The best order of 6 unequal line charges in a linear harmonic trap

6 classical particles move on the x axis: 2 of kind A (charge q = 1, trap energy 0.5x²), 2 of kind B (charge q = 2, trap energy 2x²) and 2 of kind C (charge q = 3, trap energy 1.5x²). A pair at distance r adds −qq′ ln r. Find the order in the ground state, and enclose its energy E₀.

Bounds, including the cost of other orders, are rounded outwards (lower ones down, upper ones up), and the closest rival's energy down and its slack up. Percentages come from the printed bounds.

Clusters first. Write each trap energy as kx²/2. The k total 16, so Lagrange's identity bounds the trap energy below by Σ_pairs kk′r²/32, and each pair can be minimized alone.
pair | number | energy | best r | minimum
AA | 1 | (1/32)r² − ln r | 4 | −0.8863
AB | 4 | (1/8)r² − 2 ln r | 2.828 | −1.0794
AC | 4 | (3/32)r² − 3 ln r | 4 | −2.6589
BB | 1 | (1/2)r² − 4 ln r | 2 | −0.7726
BC | 4 | (3/8)r² − 6 ln r | 2.828 | −3.2383
CC | 1 | (9/32)r² − 9 ln r | 4 | −7.9766
So E₀ ≥ −37.55. The sum of a triple's three such pair energies has the minimum (certified as below) ABA −2.936 (×2), ACA −5.649 (×2), ABB −2.485 (×2), ABC −6.720 (×8), ACC −12.000 (×2), BBC −6.130 (×2), CBC −13.827 (×2). Each pair lies in 4 triples, and dividing the total by 4 gives E₀ ≥ −34.96. The 15 clusters of 4, divided by 6, give −32.19. The 6 clusters of 5, divided by 4, give −29.82.

In a fixed order each pair energy is convex in x′ − x, so it lies above its tangent at trial positions, a constant force qq′/r. The particles then decouple. With G the net force on one from the others, minimizing kx²/2 − Gx gives E ≥ E_trial − Σ (kx − G)²/(2k) for that whole order. Take ACBBCA at −3.7, −2.17, −0.53, 0.53, 2.17, 3.7. For each later particle, a row gives the distance, the pair energy and the force on that particle.
A₁ | 1.53, −1.2758, 1.961 | 3.17, −2.30746, 0.631 | 4.23, −2.8844, 0.473 | 5.87, −5.30956, 0.511 | 7.4, −2.00148, 0.135
C₂ | 1.64, −2.96818, 3.659 | 2.7, −5.95951, 2.222 | 4.34, −13.21087, 2.074 | 5.87, −5.30956, 0.511
B₃ | 1.06, −0.23308, 3.774 | 2.7, −5.95951, 2.222 | 4.23, −2.8844, 0.473
B₄ | 1.64, −2.96818, 3.659 | 3.17, −2.30746, 0.631
C₅ | 1.53, −1.2758, 1.961
particle | G | kx | slack
A₁ | −3.711 | −3.7 | 6.1×10⁻⁵
C₂ | −6.505 | −6.51 | 4.2×10⁻⁶
B₃ | −2.179 | −2.12 | 0.00044
B₄ | 2.179 | 2.12 | 0.00044
C₅ | 6.505 | 6.51 | 4.2×10⁻⁶
A₆ | 3.711 | 3.7 | 6.1×10⁻⁵
The rows' pair energies sum to −13.7787 − 27.44812 − 9.07699 − 5.27564 − 1.2758, and the trap adds 28.94030. The minimum for ACBBCA is therefore in [−27.9160, −27.9149].

trial for ACBBCA | lower | upper | gap/(Σ_pairs qq′)
equal spacing 1.5 from −3.75, matched to the equilibrium | −29.0 | −27.3 | 2.9%
equilibrium rounded to 0.1 | −28.00 | −27.88 | 0.21%
equilibrium rounded to 0.01 | −27.91597 | −27.91496 | 0.0017%
equilibrium rounded to 0.001 | −27.9152667 | −27.9152587 | 1.4×10⁻⁵%
Here Σ_pairs qq′ = 58. Measured from the final upper bound, the cluster bounds leave 17%, 12%, 7.4% and 3.3%.

The closest rival, ACBBAC, taken at −3.71, −2.17, −0.54, 0.52, 1.58, 2.91, has the unbalanced forces 0.016, −0.025, 0.016, −0.0004, −0.016, 6×10⁻⁵, so it can't go below its energy less its slack, −27.632 − 0.001 = −27.633. Certifying all 48 orders (up to reflection) at their equilibria, in interval arithmetic, took 0.04 s. The table has the lowest 14 and the highest two.
rank | order | spacings | E, at least
1 | ACBBCA | 1.53, 1.64, 1.07, 1.64, 1.53 | −27.9152609
2 | ACBBAC | 1.53, 1.63, 1.06, 1.06, 1.33 | −27.632
3 | CABBAC | 1.33, 1.05, 1.05, 1.05, 1.33 | −27.347
4 | AACBBC | 0.91, 1.32, 1.48, 1.07, 1.84 | −27.233
5 | ACABBC | 1.50, 1.22, 0.95, 1.06, 1.84 | −27.072
6 | CAABBC | 1.28, 0.70, 0.92, 1.05, 1.83 | −26.74
7 | ACBABC | 1.53, 1.62, 0.82, 0.78, 1.81 | −26.59
8 | CABABC | 1.32, 1.04, 0.81, 0.78, 1.81 | −26.30
9 | AABBCC | 0.96, 1.33, 1.06, 1.38, 1.87 | −25.90
10 | CBAABC | 1.80, 0.76, 0.59, 0.76, 1.80 | −25.19
11 | AABCBC | 0.95, 1.32, 1.20, 1.25, 1.83 | −24.65
12 | ABCBCA | 1.62, 1.16, 1.30, 1.64, 1.52 | −23.74
13 | ABABCC | 1.60, 0.72, 0.89, 1.38, 1.86 | −23.64
14 | ABBCCA | 1.64, 1.07, 1.28, 1.74, 1.50 | −23.59
47 | BAACCB | 0.63, 0.58, 1.03, 1.55, 1.08 | −12.69
48 | BACCAB | 0.65, 1.02, 1.55, 1.02, 0.65 | −12.66
The first equilibrium's energy is at most −27.9152608. So −27.9152609 ≤ E₀ ≤ −27.9152608, and the ground state is ACBBCA. Any inequivalent order costs at least 0.28 more, about 0.48% of Σ_pairs qq′.